100 spins with all-to-all anisotropic exchange: bounds from sums of squares

100 spins ½ in a fully symmetric state have ferromagnetic couplings along x and ferromagnetic ones along y, in a field (0, 0, 150). On the 101 states of S = 50, with [S_x, S_y] = iS_z,
H = −2 S_x² − S_y² − 150 S_z.
Bound the lowest eigenvalue E.

Bounds are rounded outwards (lower ones down, upper ones up). Gaps and percentages come from the printed numbers, unless stated otherwise.

A coherent state along the unit vector n has ⟨S_x²⟩ = 2475 n_x² + 25, so ⟨H⟩ = −4950 n_x² − 2475 n_y² − 7500 n_z − 75. At n = (0.653, 0, √0.573591), E ≤ −7865.908. At the unrounded minimum the curvatures of ⟨H⟩/S are 84.36 and 99.00, so harmonic fluctuations would lower its −7865.9091 by (√99.00 − √84.36)²/4, to −7866.0554 (uncertified). With m the projection on the unrounded best n, the states m = 49 and 48 lie 91.7 and 184 above m = 50, and |⟨50|H|48⟩| ≈ 5.20. Mixing m ≥ 48 gives E ≤ −7866.0578, m ≥ 46 gives E ≤ −7866.0625 and m ≥ 42 gives E ≤ −7866.0626.

Berezin–Lieb. H is an integral over coherent-state projectors, which resolve the identity, of a function found by S_x → 51 n_x and S_x² → 51·51.5 n_x² − 25.5. So E is at least that function's minimum on the sphere. The function is −5253 n_x² − 2626.5 n_y² − 7650 n_z + 76.5. Adding 5253 (n² − 1) and completing squares, E ≥ 76.5 − 5253 − 3825²/5253 ≥ −7961.695.

Real squares. Adding 2 times the Casimir S_x² + S_y² + S_z² = 2550 gives H + 5100 = S_y² + 2 S_z² − 150 S_z. Completing each square, E ≥ −5100 − 75²/2 ≥ −7912.500. Equality would need the sharp values S_y = 0 and S_z = 37.5, against ΔS_x ΔS_y ≥ |⟨S_z⟩|/2 = 18.75.

Complex squares are positive too, and bring in the commutators:
A = 0.00027 S_x + 0.0164 iS_y, A†A = 0.0000000729 S_x² + 0.00026896 S_y² − 0.000004428 S_z,
B = 2.00027 S_z − 74.9918, B†B = 4.0010800729 S_z² − 300.007695572 S_z + 5623.77006724.
With 2.00027 times the Casimir,
H + 5100.6885 = 0.00027 S_x² + 1.00027 S_y² + 2.00027 S_z² − 150 S_z = A†A/0.00027 + B†B/2.00027 + r S_y² − 74.9918²/2.00027,
where r = 1.00027 − 0.0164²/0.00027 ≈ 0.0041 > 0. So E ≥ −5100.6885 − 74.9918²/2.00027 ≥ −7912.194.

Diagonalization gives E ≤ −7866.06269, which is about 0.154 below the best coherent state's −7865.9091. Gaps are shares of that 0.154. The ground state's unrounded moments give ⟨A†A/0.00027⟩ ≈ 23, ⟨B†B/2.00027⟩ ≈ 23 and ⟨r S_y²⟩ ≈ 0.095. The harmonic estimate is too high by 4.7%. The best sums of squares of polynomials of degree d in the spin give these bounds, beside the (uncertified) moments of their dual solutions. Each row has its own certificate, which isn't printed, so d = 1 can beat the rounded squares above.
d | operators | E ≥ | gap | ⟨S_x²⟩ | ⟨S_y²⟩ | ⟨S_z²⟩ | ⟨S_z⟩ | time
1 | 4 | −7912.19271 | 29955% | 1144.13 | 0.31 | 1405.57 | 37.49 | 30 ms
2 | 9 | −7866.18026 | 76% | 1077.34 | 22.14 | 1450.53 | 37.93 | 70 ms
3 | 16 | −7866.06817 | 3.6% | 1078.07 | 22.96 | 1448.98 | 37.91 | 0.2 s
4 | 25 | −7866.06294 | 0.16% | 1078.12 | 23.00 | 1448.88 | 37.91 | 0.5 s
exact | – | −7866.06270 | – | 1078.13 | 23.00 | 1448.87 | 37.91 | –

For other spins, with the linear terms multiplied by S/50, the energy, that scale and each method's gap are below. The row S = 50 uses the figures above, and the others unrounded ones.
S | E ≤ | scale | Berezin–Lieb | real squares | d = 1 | d = 2
25/2 | −502.048 | 0.193 | 13045% | 5814% | 5674% | 83%
25 | −1980.084 | 0.110 | 44166% | 20864% | 20597% | 139%
50 | −7866.062 | 0.154 | 62099% | 30154% | 29955% | 76%
100 | −31356.787 | 0.254 | 74420% | 36646% | 36523% | 40%